A waveguide of width 2 with two bulges

x | 0 | 4 | 8 | 11 | 12 | 18 | 20 | 24 | 27 | 33
ceiling | 2 | 1 | 2 | 1 | −2 | −2 | 0 | 0 | −2 | −2
floor | 0 | −1 | −2 | −3 | −4 | −3 | −3 | −2 | −3 | −4

Two hard walls run straight between these heights, and level beyond them. Bound the eigenvalues λₙ of −∇² below the continuum.

Bounds are rounded outwards (lower ones down, upper ones up), and all levels with the potential V are rounded down. Gaps and percentages come from the printed numbers.

The continuum's edge is π²/4 = 2.467401. A cross-section of width w costs at least V = π²/w², so the lowest level of −f″ + Vf is a lower bound. Trial states f(x) times the local transverse ground state instead see W = V + (π²(a² + ab + b²)/3 + (a − b)²/4)/w², where a and b are the floor's and ceiling's slopes. So every level of −f″ + Wf is an upper bound (Born–Huang).

x | w | a, b | Ww²
0 to 4 | 2 | −1/4, −1/4 | 17π²/16 = 10.49
4 to 8 | 2 to 4 | −1/4, 1/4 | 49π²/48 + 1/16 = 10.14
8 to 11 | 4 | −1/3, −1/3 | 10π²/9 = 10.97
11 to 12 | 4 to 2 | −1, −3 | 16π²/3 + 1 = 53.64
12 to 18 | 2 to 1 | 1/6, 0 | 109π²/108 + 1/144 = 9.968
18 to 20 | 1 to 3 | 0, 1 | 4π²/3 + 1/4 = 13.41
20 to 24 | 3 to 2 | 1/4, 0 | 49π²/48 + 1/64 = 10.09
24 to 27 | 2 to 1 | −1/3, −2/3 | 34π²/27 + 1/36 = 12.46
27 to 33 | 1 to 2 | −1/6, 0 | 109π²/108 + 1/144 = 9.968

At the energy edge − κ², the solution that decays on the left starts with f′/f = κ. By Sturm, a level lies lower exactly if f has a node or ends with f′/f < −κ. In unit steps, integrate with each step's least V at κ = 1.3, and with its largest W at κ = 1.2. The integration carries unrounded values.

to x | w there | least V | f′/f | largest W | f′/f
1 | 2 | 2.467 | 1.300 | 2.622 | 1.257
2 | 2 | 2.467 | 1.300 | 2.622 | 1.262
3 | 2 | 2.467 | 1.300 | 2.622 | 1.263
4 | 2 | 2.467 | 1.300 | 2.622 | 1.263
5 | 5/2 | 1.579 | 0.952 | 2.534 | 1.231
6 | 3 | 1.097 | 0.667 | 1.622 | 0.851
7 | 7/2 | 0.806 | 0.418 | 1.126 | 0.519
8 | 4 | 0.617 | 0.172 | 0.828 | 0.196
9 | 4 | 0.617 | 0.002 | 0.685 | −0.157
10 | 4 | 0.617 | −0.167 | 0.685 | −0.661
11 | 4 | 0.617 | −0.409 | 0.685 | −4.2
12 | 2 | 0.617 | −1.020 | 13.409 | node
13 | 11/6 | 2.467 | 0.309 | 2.966 | –
14 | 5/3 | 2.936 | 1.371 | 3.588 | –
15 | 3/2 | 3.553 | 1.655 | 4.430 | –
16 | 4/3 | 4.386 | 1.894 | 5.607 | –
17 | 7/6 | 5.552 | 2.181 | 7.323 | –
18 | 1 | 7.251 | 2.542 | 9.968 | –
19 | 2 | 2.467 | 1.364 | 13.409 | –
20 | 3 | 1.097 | 0.740 | 3.352 | –
21 | 11/4 | 1.097 | 0.616 | 1.334 | –
22 | 5/2 | 1.305 | 0.699 | 1.615 | –
23 | 9/4 | 1.579 | 0.859 | 1.993 | –
24 | 2 | 1.950 | 1.054 | 2.523 | –
25 | 5/3 | 2.467 | 1.280 | 4.484 | –
26 | 4/3 | 3.553 | 1.651 | 7.007 | –
27 | 1 | 5.552 | 2.177 | 12.456 | –
28 | 7/6 | 7.251 | 2.542 | 9.968 | –
29 | 4/3 | 5.552 | 2.189 | 7.323 | –
30 | 3/2 | 4.386 | 1.906 | 5.607 | –
31 | 5/3 | 3.553 | 1.674 | 4.430 | –
32 | 11/6 | 2.936 | 1.480 | 3.588 | –
33 | 2 | 2.467 | 1.313 | 2.966 | –

The first ends above −1.3 with no node, so no level is below 0.7774. The second has a node, so λ₁ ≤ 1.028. These and finer steps give these levels, where with V only the first is a bound:

step | levels with V | with W
1 | 0.7854, 1.236, 1.512, 1.821, 2.286, 2.4244 | 1.023, 1.780, 2.074
1/4 | 0.8191, 1.333, 1.645, 1.961 | 0.9592, 1.628, 1.862, 2.3956
1/32 | 0.8315, 1.368, 1.692, 2.011 | 0.9450, 1.593, 1.812, 2.347

Cutting off a lead 1.5 widths down with a Robin wall of coefficient κ leaves a tail that costs at least its threshold minus κ². So λₙ is at least the smaller of that and the cut region's n-th level, which finite elements bound by Lehmann–Goerisch. The same functions, with tails that decay at the rate κ, give upper bounds. Binding is the edge minus the upper bound.

n | κ | lower | upper | binding/edge | gap/binding
1 | 1.239 | 0.930126 | 0.930127 | 62.3% | 6.5×10⁻⁵%
2 | 0.955 | 1.55502 | 1.55503 | 37.0% | 0.0011%
3 | 0.8208 | 1.79342 | 1.79343 | 27.3% | 0.0015%
4 | 0.4703 | 2.24612 | 2.24613 | 8.97% | 0.0045%

Neumann cuts at x = 0 and 33 leave level 5 at or above 2.684, so exactly four levels lie below the edge. Of the binding energies of the first four, in steps of 1/32, V gives 106%, 120%, 115% and 206%, and W gives 99%, 96%, 97% and 54%.